Covering a molecule with small reduced density matrices: 6 electrons in 6 orbitals of the molecule NOC=C=S

The molecule C₂H₃NOS (SMILES NOC=C=S, with its heavy atoms numbered from the left). Its heavy atoms lie in the xy plane. Bond lengths in Å: N–O 1.43; C3–C4 1.30; C4–S 1.56. We keep 6 electrons in 6 localized RHF/6-31G* orbitals, and freeze the other 40. Filled in the mean field: 1 = σ(N–O), 2 = πz(C3–C4), 3 = π(C4–S). Empty: 4 = π*(C4–S), 5 = πz*(C3–C4), 6 = σ*(N–O).

H = Σ h_pq E_pq + ½ Σ (pq|rs)(E_pq E_rs − δ_qr E_ps), where E_pq = a_p†a_q + b_p†b_q, and a and b annihilate up and down electrons. Our bounds are for this finite model, defined by these rounded integrals, with h_pq = h_qp, (pq|rs) = (qp|rs) = (rs|pq) and all others zero. All energies are in millihartree.
h11 = −2499, h22 = −2002, h33 = −1760, h44 = −1658, h55 = −1654, h66 = −1556, h14 = −6, h16 = 109, h25 = 63, h34 = −252, h36 = 8, h46 = 4
(11|11) = 776, (11|22) = 244, (11|33) = 164, (11|44) = 189, (11|55) = 261, (11|66) = 702, (22|22) = 481, (22|33) = 298, (22|44) = 379, (22|55) = 463, (22|66) = 231, (33|33) = 417, (33|44) = 408, (33|55) = 306, (33|66) = 160, (44|44) = 479, (44|55) = 383, (44|66) = 183, (55|55) = 473, (55|66) = 246, (66|66) = 707
(15|15) = 2, (16|16) = 202, (23|23) = 6, (24|24) = 11, (25|25) = 129, (34|34) = 113, (35|35) = 6, (45|45) = 13, (56|56) = 2
(11|13) = −2, (11|14) = −5, (11|16) = −60, (11|25) = 39, (11|34) = 34, (11|36) = −7, (11|46) = 5, (22|13) = 3, (22|14) = 3, (22|16) = −23, (22|25) = −5, (22|34) = 98, (22|46) = 2, (33|13) = 2, (33|14) = 3, (33|16) = −2, (33|25) = −70, (33|34) = −5, (33|36) = 3, (33|46) = −1, (44|13) = 3, (44|14) = 4, (44|16) = −5, (44|25) = −90, (44|34) = 74, (44|36) = 3, (55|13) = 3, (55|14) = 2, (55|16) = −35, (55|34) = 88, (55|36) = 1, (55|46) = 3, (66|13) = −3, (66|14) = −4, (66|16) = −2, (66|25) = 34, (66|34) = 31, (66|36) = −7, (66|46) = 3
(12|15) = 1, (13|16) = −2, (13|34) = 1, (14|16) = 2, (14|25) = −2, (14|34) = 1, (15|56) = −2, (16|25) = −17, (16|34) = −3, (16|36) = −1, (16|46) = −3, (23|24) = 8, (23|35) = −5, (23|45) = −7, (24|35) = −7, (24|45) = −10, (25|34) = −29, (25|36) = −1, (25|46) = 1, (34|36) = −1, (34|46) = 2, (35|45) = 6

We want to raise a lower bound on the energy E of the lowest singlet by treating small clusters of orbitals exactly. Which clusters should they be, and how much does it matter that they agree where they overlap? The variational 2-RDM (two-electron reduced density matrix) lower bound, or bootstrap, is a semidefinite program. Its unknowns are the one- and two-body moments (expectation values), and it minimizes ⟨H⟩ under conditions that the true state meets. The moments that it finds, the minimizer, need not be those of any state. They can be taken real, and averaged over spin rotations and the changes of orbitals' signs that leave H unchanged. We start with the sum rules ⟨N⟩ = 6, ⟨E_pq N⟩ = 6⟨E_pq⟩ and ⟨S²⟩ = 0, and with ⟨O†O⟩ ≥ 0 for every O that removes two electrons (the P condition), adds two (Q) or moves one (G). At each step we try several further conditions, and keep the cheapest that gains at least three quarters as much as the best.

For orbital 1, say, α1 = a1†a1, β1 = b1†b1, α1′ = 1 − α1, n1 = E11, m1 = 2 − n1, S1 is its spin, and z1, s1 and d1 project on zero, single and double occupation. A configuration lists the number of electrons in each orbital. The upper bound comes from a trial state, here the lowest singlet eigenvector, at −8101.640. Its main configurations, with their weights rounded down, are 222000 93.1%, 220200 2.6%, 202020 2.3%, 022002 1.2%, 211110 0.25%, 221100 0.22%. Numbers are computed in floating point unless they are called proved. Proved bounds are rounded outwards. Unproved energies and gains can be off by 1 in their last digit, as we round them so that they add up. Working uses the printed numbers, an expectation value given without working uses the unrounded moments, and a 0 may be a small number rounded.

Step 1. P, Q and G give −8103.223, which leaves a gap of 1.583. We show a few of the moments, rounded, in units of 10⁻⁴. We mostly pick ones that differ a lot from the trial state's, or that a test below depends on.
moment | meaning | trial state | minimizer
z2 | πz(C3–C4) empty | 245 | 264
m1m2 | holes in σ(N–O) times holes in πz(C3–C4) | 17 | 502
m1n5 | holes in σ(N–O) times electrons in πz*(C3–C4) | 17 | 497
m3n6 | holes in π(C4–S) times electrons in σ*(N–O) | 17 | 473
n5n6 | electrons in πz*(C3–C4) times electrons in σ*(N–O) | 17 | 483
S2·S4 | spin correlation of πz(C3–C4) and π*(C4–S) | 6 | 8
E42E53 | electrons from πz(C3–C4) to π*(C4–S) and from π(C4–S) to πz*(C3–C4) | 171 | 482
Against the trial state, the minimizer changes the terms of H that move no electrons by +1.77. Among the others, it saves most on moving two electrons from πz(C3–C4) and π(C4–S) to π*(C4–S) and πz*(C3–C4) (−1.00), then a pair from πz(C3–C4) to πz*(C3–C4) (−0.88), then a pair from π(C4–S) to π*(C4–S) (−0.86).
With K = n4 + n5 + n6 electrons excited, ⟨K(K − 1)⟩/⟨K⟩ would be 1 for double excitations alone. It is 1.07 in the trial state and 2.55 in the minimizer, whose excitations come in larger bunches.

Erdahl's T1 condition is ⟨O†O + OO†⟩ ≥ 0 for any sum O of products of three annihilators. The three-body terms cancel. T2 is like T1, but for products of a creator followed by two annihilators. The negative eigenvalues of the whole T1 matrix, over spin orbitals, add up to −2773 in those units, with most weight on products of the orbitals 236 (21%), 145 (21%), 226 (8%) and 155 (7%). Those of T2 add up to −13887, led by 2†15 (6%), 5†26 (6%), 4†36 (6%) and 5†36 (5%).

To find the numbered tests, we scan thousands of simple inequalities at the minimizer, and pick a few that it breaks, favouring short ones with a large estimated gain.

(1) W = S2·S3 − 3 S2·S4 vanishes unless πz(C3–C4) has an unpaired electron. If only orbital 3 has one too, W ≥ −¾, and if only 4 has, W ≥ −¾. If both have, W is −½ in the quartet and ½ ± ½√13 in the doublets. So, rounding down, W ≥ −(11/8) s2.
⟨(11/8) s2 + S2·S3 − 3 S2·S4⟩ = (11/8)(15) + (−10) − 3(8) ≈ −13.4, which is impossible. The trial state gives 7.9.

(2) An odd number of electrons in π(C4–S), πz*(C3–C4) and σ*(N–O) leaves a net spin. With Y = m3 + n5 − n6 − 1 and T = S3 − S5 + S6, Y + 2Tz is odd, so its square is at least 1, and averaging over rotations gives 3Y² + 4T² ≥ 3.
⟨Y²⟩ = ⟨1 − m3 − n5 + 3 n6 + 2 z3 + 2 d5 + 2 d6 + 2 m3n5 − 2 m3n6 − 2 n5n6⟩ = 10000 − 624 − 541 + 3(266) + 2(294) + 2(263) + 2(130) + 2(163) − 2(473) − 2(483) = 9421
⟨T²⟩ = ⟨¾ s3 + ¾ s5 + ¾ s6 − 2 S3·S5 + 2 S3·S6 − 2 S5·S6⟩ = ¾(36) + ¾(14) + ¾(5) − 2(8) + 2(−3) − 2(−4) = 27.25
⟨3Y² + 4T² − 3⟩ = 3(9421) + 4(27.25) − 30000 = −1628, which is impossible. The trial state gives 3263.

We can ask that a few orbitals have a positive reduced density matrix, with only the electron numbers and spins that the other orbitals can complete. Its higher moments are new unknowns, shared with any other condition on those orbitals.
A condition's cost is its number of Lagrange multipliers: one for an equation or inequality, and r(r + 1)/2 for each spin block with r rows, which makes 2034 for P, Q and G. Its least eigenvalue is that of its matrix at the current minimizer, in the moments' units, with a row for each distinct product of operators. Its gain is the rise in the bound when we add it and solve again. A density matrix has a row for each allowed state. Higher moments are chosen to make the least eigenvalue as large as possible, even where kept conditions share them.
We rank the small sets of orbitals by an estimate of their gain, and try the leading ones and a few others. Once we have kept two sets of four orbitals, we rank only sets of three, and try a set of four only if a test points to it or it was a runner-up in the last step.
condition | cost | least eigenvalue | gain
density matrix of {2,3,4} | 105 | −1.2 | 0.459
density matrix of {2,3,5} | 105 | −2.0 | 0.573
density matrix of {2,4,5} | 105 | −1.5 | 0.595
density matrix of {3,4,6} | 105 | −10 | 0.052
density matrix of {3,5,6} | 105 | −4.9 | 0.038
density matrix of {2,3,4,5} | 860 | −1.6 | 1.198
density matrix of {2,3,5,6} | 860 | −4.3 | 0.654
We keep the density matrix of {2,3,4,5}, and the gap falls to 0.385.

T2′ extends T2 by letting each of its two squares add its own single annihilators, on any of the same orbitals, to O. Braces limit O to some orbitals. Doublet or quartet limits O to that spin. An independent density matrix keeps its higher moments to itself, which matters only if it has two or more orbitals in common with another. Three-positivity is ⟨O†O⟩ ≥ 0 for every O with terms of degree one and three, with the three-body moments as new unknowns.
How much of that density matrix was needed? Each of these follows from it, and is tried in its place.
condition | cost | least eigenvalue | gain | part of its gain
T1 on {2,3,4,5} | 220 | −45 | 1.165 | 97%
quartet T2 on {2,3,4,5} | 300 | −39 | 1.165 | 97%
density matrices of {2,3,4}, {2,3,5}, {2,4,5} and {3,4,5} | 420 | −2.1 | 0.765 | 64%
independent density matrices of {2,3,4}, {2,3,5}, {2,4,5} and {3,4,5} | 420 | – | 0.666 | 56%
T2′ on {2,3,4,5} | 2928 | −86 | 1.186 | 99%
T1 on {2,3,4,5} plus T2′ on {2,3,4,5} | 3148 | – | 1.187 | 99%
three-positivity on {2,3,4,5} | 5732 | −67 | 1.197 | over 99%

Step 2.
moment | meaning | trial state | minimizer
m1m3 | holes in σ(N–O) times holes in π(C4–S) | 16 | 499
m3n6 | holes in π(C4–S) times electrons in σ*(N–O) | 17 | 500
n4n6 | electrons in π*(C4–S) times electrons in σ*(N–O) | 17 | 472
n5n6 | electrons in πz*(C3–C4) times electrons in σ*(N–O) | 17 | 426
E52² | a pair from πz(C3–C4) to πz*(C3–C4) | −3078 | −3101
⟨K(K − 1)⟩/⟨K⟩ is 2.32, against 1.07 in the trial state.

(3) This tests a diagonal element of T2 on π*(C4–S), πz*(C3–C4) and σ*(N–O), with u = E64a5, writing (u,v) for ⟨u†v + vu†⟩.
(u,u) = ⟨n6 + ½ n4n5 − ½ n4n6 − ½ n5n6 − 2 S4·S6⟩ = 265 + ½(68) − ½(472) − ½(426) − 2(3) = −156, which is impossible. The trial state gives 276.

condition | cost | least eigenvalue | gain if independent | gain
density matrix of {1,3,4} | 105 | −11 | 0.064 | 0.068
density matrix of {2,3,6} | 105 | −5.5 | 0.033 | 0.041
density matrix of {3,4,6} | 105 | −11 | 0.064 | 0.076
density matrix of {3,5,6} | 105 | −5.8 | 0.038 | 0.045
density matrix of {4,5,6} | 105 | −5.4 | 0.023 | 0.023
density matrix of {1,3,5,6} | 860 | −7.0 | 0.171 | 0.171
density matrix of {3,4,5,6} | 860 | −4.2 | 0.119 | 0.124
We keep the density matrix of {1,3,5,6}, and the gap falls to 0.214.

Step 3. The unit is now 10⁻⁵.
moment | meaning | trial state | minimizer
S2·S6 | spin correlation of πz(C3–C4) and σ*(N–O) | 0 | −17
S4·S6 | spin correlation of π*(C4–S) and σ*(N–O) | −2 | 15
E41m2 | an electron from σ(N–O) to π*(C4–S), times holes in πz(C3–C4) | 0 | 922
E42E21 | electrons from πz(C3–C4) to π*(C4–S) and from σ(N–O) to πz(C3–C4) | −1 | 588
E52E43 | electrons from πz(C3–C4) to πz*(C3–C4) and from π(C4–S) to π*(C4–S) | 7667 | 8187

The negative eigenvalues of T1 add up to −1407, led by 126 (15%), 345 (14%), 245 (10%) and 136 (9%). Those of T2 add up to −5514, led by 5†25 (5%), 5†16 (4%), 2†34 (4%) and 1†34 (4%).

(4) This tests the amplitude for moving an electron from σ(N–O) to π*(C4–S) with the T1 operators u = a1a2a6 and v = a2a4a6.
(u,u) = ⟨α1α2α6 + α1′α2′α6′⟩ = ⟨½ n6 + ¼ m1m2 − ¼ m1n6 − ¼ m2n6 + ⅓ S1·S2 + ⅓ S1·S6 + ⅓ S2·S6⟩ = ½(2637) + ¼(164) − ¼(5221) − ¼(166) + ⅓(17) + ⅓(−35) + ⅓(−17) ≈ 1.1
(v,v) = ⟨α2α4α6 + α2′α4′α6′⟩ = ⟨½ m2 − ¼ m2n4 − ¼ m2n6 + ¼ n4n6 + ⅓ S2·S4 + ⅓ S2·S6 + ⅓ S4·S6⟩ = ½(5253) − ¼(710) − ¼(166) + ¼(192) + ⅓(64) + ⅓(−17) + ⅓(15) ≈ 2476
(u,v) = ⟨a4†a1α2′ − a4†a1α6⟩ = ⟨⅙ E41m2 − ⅙ E41n6 + ⅙ E42E21 + ⅙ E61E46⟩ = ⅙(922) − ⅙(10) + ⅙(588) + ⅙(3) = 250.5
For O = 14u − v, (O,O) = 196(1.1) + 2476 − 28(250.5) ≈ −4322, which is impossible. The trial state gives 2772.

condition | cost | least eigenvalue | gain if independent | gain
density matrix of {1,2,5} | 105 | −0.57 | 0.001 | 0.002
density matrix of {1,3,4} | 105 | −3.0 | 0.003 | 0.023
density matrix of {1,4,6} | 105 | −1.5 | 0.010 | 0.011
density matrix of {3,4,6} | 105 | −2.1 | 0.006 | 0.025
density matrix of {1,2,4,6} | 860 | −2.0 | 0.017 | 0.018
We keep the density matrix of {3,4,6}, and the gap falls to 0.189.

Step 4.
moment | meaning | trial state | minimizer
m1m3 | holes in σ(N–O) times holes in π(C4–S) | 163 | 210
m3n6 | holes in π(C4–S) times electrons in σ*(N–O) | 167 | 215
n4n6 | electrons in π*(C4–S) times electrons in σ*(N–O) | 165 | 207
E41n5 | an electron from σ(N–O) to π*(C4–S), times electrons in πz*(C3–C4) | 0 | 991
E52E43 | electrons from πz(C3–C4) to πz*(C3–C4) and from π(C4–S) to π*(C4–S) | 7667 | 8127
Against the trial state, the minimizer changes the terms of H that move no electrons by +0.384. Among the others, it saves most on moving two electrons from πz(C3–C4) and π(C4–S) to π*(C4–S) and πz*(C3–C4) (−0.243), then a pair from πz(C3–C4) to πz*(C3–C4) (−0.179), then two electrons from σ(N–O) and πz(C3–C4) to πz*(C3–C4) and σ*(N–O) (−0.083).

(5) This tests the amplitude for moving an electron from σ(N–O) to π*(C4–S) with the T2 operators u = E41a6, v = E46a1 and w = n5a6.
(u,u) = ⟨n6 + ½ m1n4 − ½ m1n6 − ½ n4n6 − 2 S1·S4⟩ = 41
(v,v) = ⟨n6 + ½ m1n4 − ½ m1n6 − ½ n4n6 − 2 S4·S6⟩ = 15
(w,w) = ⟨n5 + 2 d5⟩ = 10154
(u,v) = ⟨−½ n6 − ¼ m1n4 + ¼ m1n6 + ¼ n4n6 + S1·S4 − S1·S6 + S4·S6⟩ = 20
(u,w) = ⟨E41n5⟩ = 991
(v,w) = ⟨−½ E41n5⟩ = −496
For O = 12u − 6v − w, (O,O) = 144(41) + 36(15) + 10154 − 144(20) − 24(991) + 12(−496) = −16018, which is impossible. The trial state gives 12024.

condition | cost | least eigenvalue | gain if independent | gain
density matrix of {1,2,4} | 105 | −6.2 | 0.006 | 0.006
density matrix of {1,3,4} | 105 | −3.8 | 0.003 | 0.007
density matrix of {1,4,6} | 105 | −0.86 | 0.010 | 0.013
density matrix of {1,4,5,6} | 860 | −1.6 | 0.017 | 0.019
We keep the density matrix of {1,4,5,6}, and the gap falls to 0.170.

Step 5. The unit is now 10⁻⁶.
moment | meaning | trial state | minimizer
m1m3 | holes in σ(N–O) times holes in π(C4–S) | 1630 | 2065
m3n6 | holes in π(C4–S) times electrons in σ*(N–O) | 1673 | 2112
E52² | a pair from πz(C3–C4) to πz*(C3–C4) | −307835 | −309062
E43E31 | electrons from π(C4–S) to π*(C4–S) and from σ(N–O) to π(C4–S) | 166 | −1836
E52E43 | electrons from πz(C3–C4) to πz*(C3–C4) and from π(C4–S) to π*(C4–S) | 76671 | 81356

The negative eigenvalues of T1 add up to −11440, led by 245 (16%), 136 (16%), 235 (11%) and 146 (10%). Those of T2 add up to −38666, led by 4†25 (7%), 3†34 (6%), 2†24 (6%) and 1†25 (5%).

(6) This tests the amplitude for moving an electron from σ(N–O) to π*(C4–S) with the T1 operators u = a1a3a6 and v = a3a4a6.
(u,u) = ⟨α1α3α6 + α1′α3′α6′⟩ = ⟨½ n6 + ¼ m1m3 − ¼ m1n6 − ¼ m3n6 + ⅓ S1·S3 + ⅓ S1·S6 + ⅓ S3·S6⟩ = ½(26341) + ¼(2065) − ¼(52149) − ¼(2112) + ⅓(−7) + ⅓(−351) + ⅓(−6) ≈ 0.2
(v,v) = ⟨α3α4α6 + α3′α4′α6′⟩ = ⟨½ m3 − ¼ m3n4 − ¼ m3n6 + ¼ n4n6 + ⅓ S3·S4 + ⅓ S3·S6 + ⅓ S4·S6⟩ = ½(59878) − ¼(114470) − ¼(2112) + ¼(2029) + ⅓(−2838) + ⅓(−6) + ⅓(−17) ≈ 347
(u,v) = ⟨a4†a1α3′ − a4†a1α6⟩ = ⟨⅙ E41m3 − ⅙ E41n6 + ⅙ E43E31 + ⅙ E61E46⟩ = ⅙(−504) − ⅙(25) + ⅙(−1836) + ⅙(−39) ≈ −401
For O = 2u + v, (O,O) = 4(0.2) + 347 + 4(−401) ≈ −1256, which is impossible. The trial state gives 355.

condition | cost | least eigenvalue | gain if independent | gain
density matrix of {1,2,3} | 105 | 12 | 0.000 | 0.000
density matrix of {1,2,4} | 105 | −43 | 0.002 | 0.002
density matrix of {1,2,6} | 105 | −0.16 | 0.000 | 0.000
density matrix of {1,3,4} | 105 | −40 | 0.003 | 0.009
density matrix of {1,3,4,6} | 860 | −16 | 0.021 | 0.025
We keep the density matrix of {1,3,4,6}, and the gap falls to 0.145.

These five additions cost 3545. Leaving out each addition in turn would lose 1.131, 0.019, 0.000, 0.005 and 0.025. So the density matrix of {3,4,6} could now be dropped. For comparison, P, Q and G would leave 0.606 with the density matrices of all triples at a cost of 2100, or 0.286 with all of T1 at a cost of 2695, or 0.032 with all of T2′ at a cost of 30201.

For the conditions that we kept, the Lagrange multipliers write H as a constant plus terms with nonnegative expectation values (a sum-of-squares certificate, too long to print). Rounding them and the trial state, checking in exact arithmetic and rounding the result outwards proves −8101.787 ≤ E ≤ −8101.640.
Evaluating the certificate in the trial state shows where the remaining gap is, rounded so as to add up: 0.130 in G, 0.012 in the density matrix of {2,3,4,5}, 0.001 in the density matrix of {1,3,5,6}, 0.001 in the density matrix of {1,4,5,6} and 0.001 in the density matrix of {1,3,4,6}. The other conditions have under 0.001 each.